Weighted clusters for the SU(3) Heisenberg model on a planar tiling (4.7²; 7³), J = (1, 1, 1)

SU(3) spins, each with three colours, sit on an infinite planar tiling with the polygons (4.7²; 7³) around its vertices. Its 2D cell has twelve sites (A1 to A8, B1 to B4), and B2(0,−1) is B2 shifted by (0,−1) cells. Each cell's 18 bonds form three symmetry classes:
class 1, J₁ = 1: A1–B1, A2–B3, A3–B4, A4–B2(0,−1), A5–B2, A6–B4, A7–B1(1,0), A8–B3(1,1) (making three-site paths)
class 2, J₂ = 1: A1–A2, A1–A3, A2–A4, A3–A4, A5–A6, A5–A8, A6–A7, A7–A8 (making squares)
class 3, J₃ = 1: B1–B2, B3–B4(−1,0) (making dimers)
H = Σ J Pᵢⱼ counts each bond once. Pᵢⱼ swaps two sites' colours. Bound the ground-state energy per site, e.

Bounds are rounded outwards (lower ones down, upper ones up). Unless stated otherwise, gaps and percentages come from the printed numbers.

Let p₁, p₂, p₃ be the means of ⟨P⟩ over each class. Then e = (2/3)p₁ + (2/3)p₂ + (1/6)p₃. The contents of Young diagrams with at most three rows show p₁ + 2p₂ ≥ −2 on a three-arm star (A1, A2, A3, B1) and 2p₁ + p₃ ≥ −2 on a three-arm star (B1, A1, B2, A7(−1,0)). Multiplying by 1/3 and 1/6 and summing gives e ≥ −1.0000.

Any state bounds e from above. These repeat a unit along the given cell vectors, perhaps with commuting or disjoint gates on top, so that interval arithmetic can evaluate them on the infinite lattice.
optimized unit | repeated by | e ≤
twelve unentangled spins | (1,0) (0,1) | 10⁻⁶
four 6-site clusters | (1,0) (0,2) | −0.4986
two 6-site clusters joined by four 3-site gates | (1,0) (0,1) | −0.5940

For Anderson's cluster bound, spread one cell's total couplings, 8 for p₁, 8 for p₂ and 2 for p₃, over the matching terms in a cluster, to make an operator W. Averaged over its symmetry copies, ⟨W⟩ = 12e in the ground state, so e ≥ λ/12 for its lowest eigenvalue λ. The weights can be tuned, and other terms added with weights that cancel over equivalent places, since neither changes that average. These are five of 38 clusters tried with tuned weights, each the best trade-off of bound and simplicity in its size range, except IV, picked as a weaker contrast:
I, A1 with its three neighbours and two further sites: A1, A2, A3, B1, A7(−1,0), B2
II, a class-1 bond with its four neighbours and two further sites: A1, B1, A2, A3, A7(−1,0), B2, A4, A6(−1,0)
III, a class-1 bond with its four neighbours and three further sites: A1, B1, A2, A3, A7(−1,0), B2, A4, A6(−1,0), A8(−1,0)
IV, B1 with two of its three neighbours and six further sites: B1, A1, A7(−1,0), A2, A6(−1,0), A3, A8(−1,0), B3, B4(−1,0)
V, a class-1 bond with its four neighbours and five further sites: A1, B1, A2, A3, A7(−1,0), B2, A4, A6(−1,0), B4, B3, A8(−1,0)

The table has certified lower bounds on e, with the number of free weights in brackets. The gap is from a row's best bound to the best trial state's energy, relative to 1.0940, that state's depth below the infinite-temperature energy 0.5.
cluster | sites | bonds by class | equal weights | tuned weights | added pair terms | added three-site terms | gap | seconds
I | 6 | 2+2+1 | −1.1186 | −0.9629 (2) | −0.9142 (3) | −0.9119 (4) | 29% | 0.3
II | 8 | 2+5+1 | −0.8775 | −0.8206 (5) | −0.8159 (10) | −0.8047 (21) | 19% | 0.8
III | 9 | 2+6+1 | −0.8946 | −0.8157 (6) | −0.8021 (16) | −0.7883 (44) | 18% | 2
IV | 9 | 4+4+1 | −1.0061 | −0.9392 (2) | −0.9210 (3) | −0.9185 (4) | 30% | 0.8
V | 11 | 4+6+1 | −0.9775 | −0.8119 (8) | −0.7805 (29) | not run | 17% | 14
On V, tuned weights close 43% of the gap from −0.9775 and added pair terms 8.2%. The 8 sites of II beat the 9 of IV by 0.1138.

Number the sites of III from 1 to 9. Each row's terms share its weight evenly.
for | terms | equal weight | mean in a ground state of that W | tuned weight
p₁ | 1–2 | 4 | −0.872 | 4.4
p₁ | 2–5 | 4 | −0.365 | 3.6
p₂ | 1–3 | 4/3 | 0.066 | 2.4
p₂ | 1–4 | 4/3 | 0.066 | 2.4
p₂ | 3–7 | 4/3 | −0.912 | 1.2
p₂ | 4–7 | 4/3 | −0.912 | 1.2
p₂ | 5–8 | 4/3 | −0.787 | 0.4
p₂ | 5–9 | 4/3 | −0.787 | 0.4
p₃ | 2–6 | 2 | −0.716 | 2
Equal weights let p₂ be −0.912 on 4–7 but 0.066 on the equivalent 1–4. Tuning gives these two terms the weights 1.2 and 2.4, and both means become −0.450 in a mixture of the tuned W's lowest states. For the Young diagrams [4,3,2], [5,2,2], [3,3,3], [5,3,1], [4,4,1], W's lowest levels are −9.7885, −9.7877, −9.6699, −9.6338, −9.5677, and no other sector goes below the least of them. With these rounded weights, interval Cholesky factorization proves W ≥ −9.7885, so e ≥ −0.8158. The table's −0.8157 comes from a separate certificate, with the weights tuned to seven decimals.

That optimum still tells apart operators that the lattice makes equivalent. Added terms equalize the sets (a), (b) and (c) in turn, each the best of up to four tried, using four of the ten further free weights.
set | added terms | mean just before its turn | weight
(a) | P on 1–7 | 0.559 | 0.09
(a) | P on 3–4 | 0.680 | −0.03
(a) | P on 8–9 | −0.680 | −0.06
(b) | P on 2–3 | 0.204 | −0.25
(b) | P on 2–8 | 0.279 | 0.25
(c) | P on 2–4 | 0.195 | −0.25
(c) | P on 2–9 | 0.311 | 0.25
The nine earlier weights are now 4.85, 3.15, 2.36, 2.36, 1.05, 1.05, 0.59, 0.59, 2. With this rounding, W ≥ −9.6339, so e ≥ −0.8029, a gain of 0.0129. With unrounded weights, the three steps bring 88%, 2% and 10% of the gain. The table's −0.8021 comes from a separate certificate, with all 16 free weights tuned to seven decimals.

The best lower bound is the table's entry for V with added pair terms, whose certificate isn't printed. So −0.7805 ≤ e ≤ −0.5940, which is 0.5940 to 0.7805 below the unentangled state's 0.
uncertified mean | optimum of cluster V | best trial state | difference × coefficient in e
p₁ | −0.6232 | −0.4573 | 0.1106
p₂ | −0.4179 | −0.3711 | 0.0312
p₃ | −0.5187 | −0.2510 | 0.0446
The last column adds up to 0.1864, which differs from cluster V's gap of 0.1865 owing to rounding.

Retuning cluster III, without added terms, at other values of J₂ gives these bounds, beside its uncertified means:
J₂ | e ≥ | p₁ | p₂ | p₃
0.25 | −0.6249 | −0.83 | −0.18 | −0.23
0.5 | −0.6749 | −0.73 | −0.37 | −0.36
0.75 | −0.7424 | −0.70 | −0.43 | −0.37
1.25 | −0.8919 | −0.67 | −0.46 | −0.35
1.5 | −0.9699 | −0.66 | −0.47 | −0.34
2 | −1.1291 | −0.65 | −0.48 | −0.33
Used as a trial state at another J₂, the original ground state has energy e + ((2/3)p₂)(J₂ − 1), which can't be below that row's bound. Since e ≤ −0.5940, J₂ = 2 gives p₂ ≥ (−1.1291 + 0.5940)/(2/3) ≥ −0.803 and J₂ = 0.25 gives p₂ ≤ (−0.6249 + 0.5940)/(−0.5) ≤ 0.062.